An electron in an orthorhombic nanocrystal with 18 facets

In nm, the crystal is cut out by x ≤ 3, x + y ≤ 4, y + z ≤ 3 and x + y + z ≤ 5, with their images under all sign changes. Bound the lowest eigenvalue λ of the continuum −∇² with hard walls, and the confinement energy 38.1λ/m meV for an effective mass of m = 0.13 electron masses.

Bounds are rounded outwards (lower ones down, upper ones up). Gaps, percentages and energies in meV come from the printed bounds.

facet | copies | corners | area | distance from (0, 0, 0) | copies×area/distance
x = 3 | 2 | (3, −1, −1), (3, 0, −2), (3, 1, −1), (3, 1, 1), (3, 0, 2), (3, −1, 1) | 6 | 3 | 4
x + y = 4 | 4 | (3, 1, −1), (2, 2, −1), (1, 3, 0), (2, 2, 1), (3, 1, 1) | 3√2 | 2√2 | 6
y + z = 3 | 4 | (−1, 3, 0), (−2, 2, 1), (−2, 0, 3), (2, 0, 3), (2, 2, 1), (1, 3, 0) | 11√2 | 3√2/2 | 88/3
x + y + z = 5 | 8 | (3, 1, 1), (2, 2, 1), (2, 0, 3), (3, 0, 2) | 3√3/2 | 5√3/3 | 36/5

The volume is 12 + 16 + 44 + 20 = 92, and a ball of that volume has a lower level (Faber–Krahn), so λ ≥ 1.258. A trial state that is constant on scaled copies of the surface gives λ ≤ π²Σ(area/distance)/(3×volume) ≈ π²×46.5333/(3×92.0000), at most 1.665.

The section at height z or −z has the area S = 28 − 4z − 2z² for 0 ≤ z ≤ 1, 34 − 12z for 1 ≤ z ≤ 2 and 42 − 20z + 2z² for 2 ≤ z ≤ 3. By Faber–Krahn in the plane it costs at least V = (2.4048255…)²π/S, so the lowest level of −f″ + Vf is a lower bound. With each slab's least V, integrate −f″ + Vf = 1.12f downwards from f(3) = 0:

down to z | largest S | V ≥ | −f′/f
2.8 | 1.680 | 10.8 | 5.63
2.6 | 3.520 | 5.16 | 3.09
2.4 | 5.520 | 3.29 | 2.19
2.2 | 7.680 | 2.36 | 1.70
2 | 10.00 | 1.81 | 1.38
1.8 | 12.40 | 1.46 | 1.13
1.6 | 14.80 | 1.22 | 0.940
1.4 | 17.20 | 1.05 | 0.779
1.2 | 19.60 | 0.926 | 0.640
1 | 22.00 | 0.825 | 0.515
0.8 | 23.52 | 0.772 | 0.403
0.6 | 24.88 | 0.730 | 0.301
0.4 | 26.08 | 0.696 | 0.203
0.2 | 27.12 | 0.669 | 0.108
0 | 28.00 | 0.648 | 0.013

With no node and f still growing at the middle, λ ≥ 1.12. Among states even under x → −x, y → −y and z → −z, Liu's Crouzeix–Raviart bound (9975 faces) puts the first two levels above 1.34 and 3.34. Given the second, Lehmann–Goerisch turns each Ritz upper bound into a lower one, here with polynomials on 74 tetrahedra:

degree | functions | lower | upper | gap/upper | time
2 | 102 | 1.405 | 1.433 | 2.0% | 20 ms
3 | 338 | 1.4164 | 1.4176 | 0.085% | 40 ms
4 | 796 | 1.41686 | 1.41708 | 0.016% | 0.1 s
6 | 2674 | 1.416958 | 1.416990 | 0.0023% | 0.6 s

With 1.416958 ≤ λ ≤ 1.416990, the energy is 415.277 to 415.288 meV, of which Faber–Krahn proves 89% and the slices 79%. The lowest level that is odd under x → −x lies in [2.34932, 2.35012], by the same method, so it is 273.24 to 273.49 meV higher. The lowest level that is odd under y → −y lies in [3.15102, 3.15184], by the same method, so it is 508.20 to 508.46 meV higher. The lowest level that is odd under z → −z lies in [3.06375, 3.06466], by the same method, so it is 482.62 to 482.91 meV higher.